What does it cost to align the spins of Cm⁶⁷⁺?

Cm⁶⁷⁺ (copper-like curium) has 29 electrons and a fixed nucleus, with H = Σᵢ(−½∇ᵢ² − 96/rᵢ) + W (continuum, nonrelativistic, atomic units), where W sums 1/rᵢⱼ over 406 pairs. Bound the lowest energy E(S) at total spin S = 1/2, 5/2, 9/2, 13/2, 17/2, 19/2, 21/2, 27/2 and 29/2, and compare it with the ground state's, E₀.

Bounds, including those on the percentage cost of full polarization, are rounded outwards (lower ones down, upper ones up). Gaps and percentages come from the printed numbers.

The Hartree–Fock determinant [Ar] 3d¹⁰ 4s ²S gives E₀ ≤ −24380. A multiplet of spin S or more has a component with 29/2 + S electrons up and 29/2 − S down, which fill levels separately. Without W, shell n holds n² of each at −4608/n²:

S | up, by shell | down, by shell | Σ 1/(2n²) | E(S) ≥
1/2 | 1 + 4 + 9 + 1 | 1 + 4 + 9 | 97/32 | −27936
5/2 | 1 + 4 + 9 + 3 | 1 + 4 + 7 | 859/288 | −27488
9/2 | 1 + 4 + 9 + 5 | 1 + 4 + 5 | 845/288 | −27040
13/2 | 1 + 4 + 9 + 7 | 1 + 4 + 3 | 277/96 | −26592
17/2 | 1 + 4 + 9 + 9 | 1 + 4 + 1 | 817/288 | −26144
19/2 | 1 + 4 + 9 + 10 | 1 + 4 | 45/16 | −25920
21/2 | 1 + 4 + 9 + 11 | 1 + 3 | 87/32 | −25056
27/2 | 1 + 4 + 9 + 14 | 1 | 39/16 | −22464
29/2 | 1 + 4 + 9 + 15 | 0 | 63/32 | −18144

This already excludes S ≥ 27/2 for the ground state. Smearing the 29 electrons to Gaussians of width s lowers their repulsion, and their difference from a screening charge (charges q shaped like exp(−r²/a²)) has a positive Coulomb energy. Dropping that square gives Onsager's inequality W ≥ Σᵢu(rᵢ) − D, with u(r) = maxₛ[Σq erf(r/√(a² + s²))/r − 1/(√(2π)s)] and D = ΣΣqq′/√(π(a² + a′²)). That leaves independent electrons, whose lowest levels we add up. In −½∇² − 96/r + u with no condition on the spin, (q, a) = (1.6, 0.015), (5.7, 0.042), (16.7, 0.11), (4.9, 0.2) gives D ≤ 3453.46 and, per electron, the lower bounds 1s² −4227.93, 2s² −876.01, 2p⁶ −856.62, 3s² −333.43, 3p⁶ −324.14, 3d¹⁰ −306.87, 4s −173.43, so E₀ ≥ −21201.43 − 3453.46 ≥ −24655.

Refitting the screening for each S, and taking a determinant of that spin, brackets each excitation energy:

S | determinant | E(S) ≤ | E(S) ≥ | E(S) − E₀
1/2 | [Ar] 3d¹⁰ 4s | −24380 | −24655 | 0 to 275
5/2 | [Ar] 3d⁸ 4s 4p² | −24111 | −24377 | 3 to 544
9/2 | [Ar] 3d⁶ 4s 4p³ 4d | −23828 | −24084 | 296 to 827
13/2 | [Ne] 3s² 3p⁵ 3d⁵ 4s 4p³ 4d³ | −23518 | −23762 | 618 to 1137
17/2 | [Ne] 3s² 3p³ 3d⁵ 4s 4p³ 4d⁵ | −23189 | −23420 | 960 to 1466
19/2 | [Ne] 3s 3p³ 3d⁵ 4s 4p³ 4d⁵ 4f | −23008 | −23233 | 1147 to 1647
21/2 | 1s² 2s² 2p⁵ 3s 3p³ 3d⁵ 4s 4p³ 4d⁵ 4f² | −22293 | −22504 | 1876 to 2362
27/2 | 1s² 2s 2p³ 3s 3p³ 3d⁵ 4s 4p³ 4d⁵ 4f⁵ | −20088 | −20251 | 4129 to 4567
29/2 | 1s 2s 2p³ 3s 3p³ 3d⁵ 4s 4p³ 4d⁵ 4f⁶ | −15949 | −16077 | 8303 to 8706

Here are the certificates for four of these rows. For S = 1/2, (q, a) = (1.6, 0.015), (5.7, 0.042), (16.7, 0.11), (4.9, 0.2) and D ≤ 3453.46 (the unrounded sum of self-energies near 68.1, 309, 1011, 47.9 and cross terms near 231, 272, 44.1, 912, 154, 405). For S = 5/2, (q, a) = (1.7, 0.015), (5.9, 0.043), (15.1, 0.11), (6.3, 0.23) and D ≤ 3308.90 (the unrounded sum of self-energies near 76.9, 323, 827, 68.8 and cross terms near 249, 261, 52.4, 851, 179, 421). For S = 19/2, (q, a) = (1.6, 0.015), (5.5, 0.042), (9.2, 0.094), (12.6, 0.24) and D ≤ 2853.26 (the unrounded sum of self-energies near 68.1, 287, 359, 264 and cross terms near 223, 174, 94.6, 555, 321, 507). For S = 29/2, (q, a) = (2.2, 0.027), (8.2, 0.084), (18.6, 0.22) and D ≤ 2188.06 (the unrounded sum of self-energies near 71.5, 319, 627 and cross terms near 231, 208, 731). Lower bounds on the filled levels:

subshell | S = 1/2 | S = 5/2 | S = 19/2 | S = 29/2
1s | 1↑ 1↓ −4227.93 | 1↑ 1↓ −4233.93 | 1↑ 1↓ −4261.82 | 1↑ −4358.89
2s | 1↑ 1↓ −876.01 | 1↑ 1↓ −882.64 | 1↑ 1↓ −904.87 | 1↑ −948.90
2p | 3↑ 3↓ −856.62 | 3↑ 3↓ −863.42 | 3↑ 3↓ −886.78 | 3↑ −938.98
3s | 1↑ 1↓ −333.43 | 1↑ 1↓ −337.24 | 1↑ −349.68 | 1↑ −363.64
3p | 3↑ 3↓ −324.14 | 3↑ 3↓ −328.22 | 3↑ −341.59 | 3↑ −357.79
3d | 5↑ 5↓ −306.87 | 5↑ 3↓ −311.74 | 5↑ −327.29 | 5↑ −346.30
4s | 1↑ −173.43 | 1↑ −174.73 | 1↑ −179.55 | 1↑ −183.86
4p | empty | 2↑ −170.56 | 3↑ −175.70 | 3↑ −180.65
4d | empty | empty | 5↑ −169.11 | 5↑ −174.51
4f | empty | empty | 1↑ −161.76 | 6↑ −166.18

So E(1/2) ≥ −21201.43 − 3453.46 ≥ −24655, E(5/2) ≥ −21067.23 − 3308.90 ≥ −24377, E(19/2) ≥ −20378.92 − 2853.26 ≥ −23233 and E(29/2) ≥ −13888.68 − 2188.06 ≥ −16077. As −24377 > −24380, every ground state of Cm⁶⁷⁺ has S ≤ 3/2. Between neighbouring rows the bounds prove E(1/2) < E(5/2), E(5/2) < E(9/2), E(9/2) < E(13/2), E(13/2) < E(17/2), E(19/2) < E(21/2), E(21/2) < E(27/2) and E(27/2) < E(29/2).

Each gap, split by evaluating the steps in the determinant, against its exchange energy X (uncertified):

S | gap | smearing loss | dropped square | the rest | X | gap/X
1/2 | 275 | 123 | 150 | 2 | 298 | 0.92
5/2 | 266 | 118 | 146 | 2 | 289 | 0.92
9/2 | 256 | 113 | 140 | 3 | 282 | 0.91
13/2 | 244 | 108 | 134 | 2 | 277 | 0.88
17/2 | 231 | 101 | 129 | 1 | 276 | 0.84
19/2 | 225 | 98 | 125 | 2 | 278 | 0.81
21/2 | 211 | 91 | 117 | 3 | 269 | 0.78
27/2 | 163 | 69 | 93 | 1 | 256 | 0.64
29/2 | 128 | 48 | 79 | 1 | 234 | 0.55

From S = 1/2 to 29/2 the antiparallel pairs, which no Fermi hole keeps apart, go from 210 to 0, and the smearing loss from 41% to 21% of X. Full polarization costs between 34.0% and 35.4% of the total binding energy.